¹⁹F in the d5/2–s1/2–d3/2 shell model with a Gaussian force, spin 5/2

¹⁹F is modelled as one proton and two neutrons outside an inert ¹⁶O core, in the finite basis of the orbits 0d5/2, 1s1/2 and 0d3/2 at ε = 0, 0.9 and 5.1 MeV. They interact only through the force v exp(−r₁₂²/(0.6 b)²), for oscillator orbitals of length b, with v = −72, −48, −12 and 30 MeV in triplet-even, singlet-even, triplet-odd and singlet-odd states. Bound E, the lowest of the 32 levels with spin I = 5/2.

Bounds are rounded outwards (lower ones down, upper ones up). Gaps come from the printed numbers, and each set of other percentages is rounded to sum to 100%, counting any unlisted rest.

Diagonal elements of the interaction V, in MeV:
d5/2–d5/2, J = 0…5: −1.70, −1.15, −0.51, −0.83, −0.26, −1.63
d5/2–s1/2, J = 2, 3: −0.44, −1.43 (T = 0) and −0.61, −0.09 (T = 1)
d5/2–d3/2, J = 1…4: −2.97, −1.36, −0.68, −1.63 (T = 0) and −0.15, −0.31, −0.06, −0.88 (T = 1)
s1/2–s1/2, J = 0, 1: −1.35, −2.02
s1/2–d3/2, J = 1, 2: −1.43, −0.77 (T = 0) and −0.09, −0.43 (T = 1)
d3/2–d3/2, J = 0…3: −1.19, −0.95, −0.30, −1.35
Between J = 0 pairs in d5/2, s1/2, d3/2, V ≈ [−1.70, −0.53, −1.26; −0.53, −1.35, −0.43; −1.26, −0.43, −1.19].

Average over all determinants of protons (d5/2)¹, neutrons (d5/2)². Pair counts times means of the unrounded V, isospin 0 then 1, are (7/6)·(−1.296) + (11/6)·(−0.440) for d5/2–d5/2. With Σε = 0, this centroid, taken without regard to spin, is −2.32.

H is the sum over 3 pairs of V + (ε₁ + ε₂)/2, whose lowest eigenvalues, with their (J, T), are at least −3.047 (1, 0), −2.189 (0, 1), −1.822 (3, 0) and −1.635 (5, 0). So E ≥ 3·(−3.047) ≥ −9.15.

Minimizing ⟨H⟩ over two-body density matrices that obey necessary conditions gives a lower bound. Coupled to good angular momentum, the matrix has 63 entries, with ⟨I²⟩ = 35/4 (which fixes the spin only on average) and ⟨T²⟩ ≥ 3/4. D, Q and G require ⟨O†O⟩ ≥ 0 for O = aa, a†a† and a†a, and T1 and T2 require ⟨O†O + OO†⟩ ≥ 0 for a†a†a† and a†a†a, in blocks labelled by the rank and isospin of O. Where a row's optimum clearly violates a block not yet imposed, one is named.
conditions | blocks, largest size | E ≥ | gap | violated eigenvalue | time
D | 10, 5 | −6.41 | 44% | G(2, 0): −0.060 | 30 ms
DQ | 20, 5 | −6.41 | 44% | G(2, 0): −0.060 | 40 ms
DG | 22, 8 | −5.92 | 27% | T2(5/2, 1/2): −0.053 | 80 ms
DQG | 32, 8 | −5.92 | 27% | T2(5/2, 1/2): −0.053 | 0.1 s
+T1 | 45, 22 | −5.92 | 27% | T2(5/2, 1/2): −0.053 | 0.1 s
+T2 | 60, 66 | −5.76 | 21% | – | 1 s
From above, diagonalization (79 states, 20 ms) gives −5.16. So −5.76 ≤ E ≤ −5.16 MeV, with the lower bound from the +T2 row, whose own certificate isn't printed. Gaps to that upper bound are shares of 2.84 MeV, the trial state's gain below the centroid.

In the trial state, the DQG certificate's squares make up its gap of 0.76 MeV (G 64%, D 36%). Of its 12 G blocks, these matter most. Listed, from unrounded values, are the lowest eigenvalue at the DQ optimum, the MeV lost if the block is dropped, its squares' value in the trial state, and the main transitions in its leading square.
block | eigenvalue | loss | value | transitions
(2, 0) | −0.06 | 0.13 | 0.16 | 56% d3/2→s1/2, 19% s1/2→d5/2, 11% d3/2→d5/2
(3, 0) | −0.02 | 0.076 | 0.25 | 53% d3/2→d5/2, 27% d3/2→d3/2, 13% d5/2→d5/2
(1, 0) | −0.01 | 0.0077 | 0.07 | 50% d3/2→d5/2, 47% d3/2→d3/2

The orbits' occupations (uncertified), and the number of pairs in the fullest J = 0 isotriplet:
optimum | d5/2 | s1/2 | d3/2 | pairs
DQ | 2.45 | 0.39 | 0.16 | 1.50
DQG | 2.63 | 0.28 | 0.09 | 1.50
+T1 | 2.63 | 0.28 | 0.09 | 1.50
+T2 | 2.58 | 0.30 | 0.11 | 1.21
diagonalization | 2.62 | 0.26 | 0.12 | 0.90

The lowest level of each of these spins, with the same H, has these two lower bounds and upper bound:
I | DQG | +T2 | E ≤
1/2 | −5.93 | −5.82 | −4.79
3/2 | −6.01 | −5.89 | −4.11
5/2 | −5.92 | −5.76 | −5.16
7/2 | −5.65 | −5.37 | −3.23
9/2 | −5.02 | −4.82 | −3.50
11/2 | −4.13 | −4.05 | −2.48
13/2 | −2.94 | −2.94 | −2.93
These figures can't order I = 1/2, 3/2 or 7/2 against I = 5/2. Above the I = 5/2 level, I = 9/2 lies at 0.34 to 2.26, I = 13/2 lies at 2.22 to 2.83 and I = 11/2 lies at 1.11 to 3.28 MeV.